Young-diagram inequalities for an SU(3) strip with four sites, one square and one pendant site per cell

For each n ∈ ℤ, the sites aₙ, bₙ, cₙ and dₙ have three states (colours), P swaps two sites, and

H = Σₙ [2 [P(aₙ, bₙ) + P(aₙ, aₙ₊₁)] + 3 [P(bₙ, cₙ) + P(cₙ, dₙ)] + 4 P(bₙ, bₙ₊₁)].

Bound the ground-state energy per cell, e, in exact rationals.

Bounds and percentage ranges are rounded outwards (lower ends down, upper ends up), but values after ≈ are rounded to the nearest. The gap and percentages come from the printed bounds.

Averaged over n, let x = ⟨P(aₙ, bₙ)⟩, y = ⟨P(aₙ, aₙ₊₁)⟩, z = ⟨P(bₙ, cₙ)⟩, u = ⟨P(bₙ, bₙ₊₁)⟩ and v = ⟨P(cₙ, dₙ)⟩, so that e = 2x + 2y + 3z + 4u + 3v. A block here is two groups of sites, with one coupling inside each and one between them. The sum P(A) of all swaps in a group equals Σ(column − row) over the boxes of its Young diagram, which has at most three rows and is written by row lengths. The swaps across are P(A; B) = P(A ∪ B) − P(A) − P(B), and α⊗β → γ gives the diagrams of A, B and A ∪ B. A block's lowest level is a linear inequality on the means, and a linear program combines these.

Single bonds give x ≥ −1, y ≥ −1, z ≥ −1, u ≥ −1 and v ≥ −1, so e ≥ −2 − 2 − 3 − 4 − 3 = −14. Such blocks of three gain nothing in x, y, z, u and v alone.

Blocks of four sites:
- P(a₁, b₂, a₃; a₂) is least for [21]⊗[1] → [211], at −2 − 0 = −2, so x + 2y ≥ −2 (the last optimum had −3).
- P(a₁, b₂; b₁, a₂) is least for [11]⊗[2] → [211], at −2 + 1 − 1 = −2, tied with [2]⊗[11] → [211] and [2]⊗[2] → [22], so 2x + y + u ≥ −2 (was −4).
- P(b₁, c₂, b₃; b₂) is least for [21]⊗[1] → [211], at −2 − 0 = −2, so z + 2u ≥ −2 (was −3).
Then e = (2/3)(x + 2y) + (2/3)(2x + y + u) + (4/3)z + (5/3)(z + 2u) + 3v ≥ −4/3 − 4/3 − 4/3 − 10/3 − 3 = −31/3 ≈ −10.3333. An optimal point is x = −1/3, y = −5/6, z = −1, u = −1/2, v = −1.

Blocks of five sites:
- P(b₁, a₂, c₂, b₃; b₂) is least for [22]⊗[1] → [221], at −2 − 0 = −2, tied with [31]⊗[1] → [311], so x + z + 2u ≥ −2 (was −7/3).
Then e = (x + 2y) + (x + z + 2u) + z + (z + 2u) + 3v ≥ −2 − 2 − 1 − 2 − 3 = −10. An optimal point is x = 0, y = −1, z = −1, u = −1/2, v = −1. Such blocks of six gain nothing in x, y, z, u and v alone.

Bring in the uncoupled p = ⟨P(bₙ, dₙ)⟩, which must cancel in the end:
- P(b₁, c₂, d₂, b₃; b₂) is least for [22]⊗[1] → [221], at −2 − 0 = −2, tied with [31]⊗[1] → [311], so z + 2u + p ≥ −2.
- 2P(b₁, d₁; c₁) − P(b₁, d₁) is least for [11]⊗[1] → [111], at 2(−3 + 1) − (−1) = −3, tied with [2]⊗[1] → [21], so 2z + 2v − p ≥ −3.
Then e = (x + 2y) + (x + z + 2u) + (1/2)(z + 2u) + (1/2)(z + 2u + p) + (1/2)(2z + 2v − p) + 2v ≥ −2 − 2 − 1 − 1 − 3/2 − 2 = −19/2 = −9.5. An optimal point is x = 0, y = −1, z = −1/2, u = −3/4, v = −1, p = 0.

All two-group blocks of up to six among nine consecutive sites (ordered a₁, b₁, c₁, d₁, a₂, …), with 26 unknowns, give e ≥ −142/15 ≈ −9.4667 from 11 inequalities, a separate certificate that is not printed. The uncoupled p was picked with hindsight, by trying subsets of the means in this program's certificate.

From above, take products of antisymmetrized blocks. A swap is −1 inside one, and between blocks its mean is the chance of equal colours. Periods of 1, 2 and 3 cells were searched.
- Single sites, repeated every two cells: give colour 1 to a₁, c₁, b₂, d₂ and colour 2 to b₁, d₁, a₂, c₂. Then x = 0, y = 0, z = 0, u = 0 and v = 0, so e ≤ 0.
- Pairs, repeated every three cells: antisymmetrize c₁d₁ in colours {1, 2}, a₂a₃ in colours {2, 3}, b₂b₃ in colours {1, 2}, c₂d₂ in colours {1, 3} and c₃d₃ in colours {1, 3}; give colour 1 to a₁ and colour 3 to b₁. Then x = (0 + 2×1/4)/3 = 1/6, y = (2×0 − 1)/3 = −1/3, z = (0 + 2×1/4)/3 = 1/6, u = (2×0 − 1)/3 = −1/3 and v = −1, so e ≤ −25/6 ≈ −4.1667.
- Up to three sites, repeated every three cells: antisymmetrize a₁a₂a₃ in a singlet, b₁c₁d₁ in a singlet, b₂c₂d₂ in a singlet and b₃c₃d₃ in a singlet. Then x = 1/3, y = (−2×1 + 1/3)/3 = −5/9, z = −1, u = 1/3 and v = −1, so e ≤ −46/9 ≈ −5.1111.

Numerically, weighted clusters of 9 sites certify e ≥ −8.587 (0.4 s for the best cluster tried), and a matrix-product state of bond dimension 32 certifies e ≤ −7.282 (6 s). The gap between the rational bounds −142/15 (from all two-group blocks) and −46/9 is 4.36, about 36% of the best upper bound's depth below the infinite-temperature energy of 14/3. By the numerical bounds, the rational lower bound's own error is 20 to 51% of that gap.

The matrix-product state has x = −0.059, y = −0.566, z = −0.679, u = −0.274, v = −0.967 and p = −0.464 (uncertified).

With coupling J on the z and v bonds, e = 2x + 2y + Jz + 4u + Jv. Leaving out the uncoupled pairs, the inequalities above give:

J | optimal x, y, z, u, v | e ≥
0 to 2 | 0, −1, 0, −1, −1 | −6 − J
2 to 16 | 0, −1, −1, −1/2, −1 | −4 − 2J